The saturation field of a spin-(½, 1) Heisenberg strip with two sites, one hexagon and two heptagons per cell

Each cell n ∈ ℤ has spins aₙ and bₙ of lengths ½ and 1 (ħ = 1), and

H = H₀ − h Sᶻ_total, with H₀ = Σₙ [aₙ·bₙ₊₁ + bₙ·aₙ₊₂ + aₙ·aₙ₊₂].

Bracket h_sat, the least h at which the polarized state is a ground state.

Upper bounds are rounded up.

The polarized state has ⟨H₀⟩ = 2 × 1/2 + 1/4 = 1.25 per cell. A magnon (one spin lowered by a step) of momentum k costs an eigenvalue of h + T, where the Hermitian matrix T has

T_aa = −3 + cos 2k, T_bb = −1, T_ab = 0.5√2 (e^(ik) + e^(−2ik)).

With u = cos k, det(h + T) = h² + 2u²h − 5h − 4u³ − 2u² + 3u + 3. This is h(h − 3) at k = 0 and (h − 2)(h − 1) at k = π. Over all k, the largest root in h occurs at k ≈ 0.561π. Below it a magnon lowers the energy, so h_sat ≥ h₁ ≈ 4.38368.

For each spin let ν = s − Sᶻ and β = S⁺/√(2s). Then, summing the quadratic form over sites, H = const + β†(h + T)β + V, with

V = Σₙ [ν(aₙ)ν(bₙ₊₁) + ν(bₙ)ν(aₙ₊₂) + ν(aₙ)ν(aₙ₊₂) + (h − 1) ν(bₙ)(ν(bₙ) − 1)/2].

Every part is nonnegative at h₁, so h_sat = h₁ exactly.

For comparison, H is the sum of the translates of

K = a₁·b₂ + b₁·a₃ + a₁·a₃ − h[(1/3) (aᶻ₁ + aᶻ₂ + aᶻ₃) + (1/2) (bᶻ₁ + bᶻ₂)],

whose polarized state lies below all its states with 1, 2, 3 and 4 magnons beyond h ≈ 6.5414, 4.287, 2.975 and 2.061 respectively (no larger number needs more than the highest of these), so h_sat ≤ 6.542. Adding to K the best terms that cancel between translates gives 4.38369.

With coupling g on aₙ·aₙ₊₂, the cluster a₁…a₄ confirms each h₁ as h_sat to 0.00001:

g | h₁ | reached at
−1 | 3 | k = 0
0.25 | 3.2750 | k ≈ 0.636π
0.5 | 3.6009 | k ≈ 0.606π
1.5 | 5.2737 | k ≈ 0.535π
2 | 6.2123 | k ≈ 0.522π
3 | 8.1472 | k ≈ 0.511π